A lower bound from overlapping impurity models for a C₂₂H₁₆ hydrocarbon with four hexagons in the Hubbard model

The molecule is C₂₂H₁₆, with the SMILES c1ccc(-c2cccc3cccc(-c4ccccc4)c23)cc1. Its 22 carbons, numbered in that order, have one π orbital each, and the 25 bonds are 1–2–…–19, 21–22, 1–22, 4–21, 5–20, 9–20, 13–20 and 14–19. The Hamiltonian is H = −t Σ hᵢⱼ + U Σ nᵢ↑nᵢ↓, where hᵢⱼ = Σσ (c†ᵢσ cⱼσ + h.c.) hops along a bond. Here t = 1 and U = 1, so energies are in units of t.

We bound E₀, the lowest energy of this finite lattice model with 22 π electrons, by writing H as small impurity models plus free electrons.

Bounds are rounded outwards (lower ones down, upper ones up, after a tiny safety margin that can shift even round values). Gaps and their percentages come from the printed numbers.

The Hückel levels are ±2.479, ±2.154, ±2, ±1.650, ±1.477, ±1.188, ±1 (three times), ±0.819 and ±0.474, so 22 free electrons close a shell below a gap of 0.948. The best determinant found gives −24.983 and a matrix-product state of bond dimension 320 gives E₀ ≤ −25.335. The difference, 0.352, serves as the correlation energy.

Let P be the spin-summed density matrix of free electrons at a temperature τ. For τ = 0.3, the best of seven tried for single atoms, the chemical potential is 0.00 and the occupations, each rounded from its full value, are over 1.99 (×3), 1.99 (×2), 1.96, 1.93 (×3), 1.88, 1.66, 0.34, 0.12, 0.07 (×3), 0.04, 0.01 (×2) and under 0.01 (×3). In P, atom i is tied to just one other orbital, its bath fᵢ ∝ Σ Pᵢⱼcⱼ over j ≠ i. Since n↑n↓ = 0.5(n − 1)² + 0.5(n − 1), we take from H, for each atom, the two-orbital piece 0.5(nᵢ − 1)² − vΣσ(c†ᵢσfᵢσ + h.c.), with fᵢ normalized. What remains has no interaction, and the lowest energies of all the parts add up to a lower bound, although the fᵢ overlap. A piece's lowest energy is 0.25 − √(0.0625 + 4v²). Below, fᵢ is row i of 100P, rounded and without its smallest entries, for the first of the equivalent atoms; v is tuned; and the slack is the piece's mean in the symmetry-averaged trial state less its bound.

atoms | fᵢ ∝ | v | energy ≥ | slack
1, 17 | 63c₂ + 63c₂₂ − 25c₄ + 7c₆ + 6c₂₀ − 5c₈ | 0.32 | −0.4371 | 0.026
2, 16, 18, 22 | 66c₃ + 63c₁ − 27c₂₁ − 6c₅ | 0.63 | −1.0346 | 0.010
3, 15, 19, 21 | 66c₂ + 58c₄ − 27c₂₂ − 12c₆ − 9c₂₀ + 7c₈ | 0.39 | −0.5691 | 0.020
4, 14 | 58c₃ + 58c₂₁ + 42c₅ − 25c₁ − 7c₁₃ − 6c₇ − 3c₉ + 3c₁₁ | 0.44 | −0.6649 | 0.020
5, 13 | 59c₆ + 51c₂₀ + 42c₄ − 23c₈ − 8c₁₂ − 7c₁₄ − 6c₂ − 6c₂₂ | 0.34 | −0.4745 | 0.031
6, 12 | 63c₇ + 59c₅ − 21c₉ − 12c₃ − 12c₂₁ + 9c₁₁ − 8c₁₃ + 7c₁ | 0.3 | −0.4001 | 0.031
7, 11 | 66c₈ + 63c₆ − 21c₂₀ − 11c₁₀ + 9c₁₂ − 6c₄ + 3c₁₄ | 0.47 | −0.7227 | 0.016
8, 10 | 66c₇ + 54c₉ − 23c₅ − 11c₁₁ + 7c₃ + 7c₂₁ − 5c₁ | 0.25 | −0.3091 | 0.037
9 | 54c₈ + 54c₁₀ + 51c₂₀ − 21c₆ − 21c₁₂ − 3c₄ − 3c₁₄ | 0.73 | −1.2313 | 0.011
20 | 51c₅ + 51c₉ + 51c₁₃ − 21c₇ − 21c₁₁ − 9c₃ − 9c₁₅ − 9c₁₉ − 9c₂₁ + 6c₁ + 6c₁₇ | 0.6 | −0.9758 | 0.013

The 22 pieces add up to at least −14.6387. H's one-body matrix less theirs has eigenvalues e = ±1.5637, ±1.2414, ±1.0180, ±0.7987, ±0.5758, ±0.3516, ±0.0923, ±0.0047, ±0.0029 (twice) and ±0.0002, and the remainder is Σ e(n − 1) over those orbitals. With 22 electrons Σ e(n − 1) is at least −11.305, so E₀ ≥ −11.305 − 14.6387 = −25.9437. The 22 pieces' slacks add up to 0.466, which is 77% of the 0.6087 between this and the upper bound. The pieces take so much hopping that the gap at the Fermi level shrinks from 0.948 to almost nothing in the remainder.

With P unrounded, τ sets how far the baths reach. A piece can also be a bond with its baths (orthogonalized to it and each other), any one-body terms and tuned shares of U. Each bound is found and verified in about 0.2 s for atoms and 1 s for bonds, and gaps are shares of the correlation energy.

τ | neighbours' share of Σ Pᵢⱼ², i ≠ j | E₀ ≥ from 22 atoms | gap | E₀ ≥ from 25 bonds | gap
0.1 | 86% | −26.053 | 204% | −25.532 | 56%
0.2 | 88% | −25.957 | 177% | −25.537 | 57%
0.3 | 90% | −25.900 | 161% | −25.555 | 63%
0.5 | 95% | −26.029 | 197% | −25.588 | 72%
0.7 | 97% | −26.309 | 277% | −25.637 | 86%
1 | 99% | −26.608 | 362% | −25.721 | 110%
2 | 99.9% | −26.937 | 455% | −25.827 | 140%

Without baths, the bounds and gaps are −30.484 (1463%) for atoms, −29.134 (1079%) for bonds, −27.293 (556%) for triples and −26.130 (226%) for connected sets of four. At best, −25.532 ≤ E₀ ≤ −25.335. At other U, the best of those temperatures give:

U | best determinant | E₀ ≤ | τ | E₀ ≥ from atoms | gap | τ | E₀ ≥ from bonds | gap
0.5 | −27.733 | −27.821 | 0.2 | −27.996 | 199% | 0.1 | −27.870 | 56%
2 | −19.483 | −20.905 | 0.5 | −22.459 | 109% | 0.7 | −21.478 | 40%
4 | −11.573 | −14.298 | 1 | −17.409 | 114% | 1 | −15.347 | 38%
8 | −6.121 | −8.011 | 2 | −11.274 | 173% | 2 | −9.010 | 53%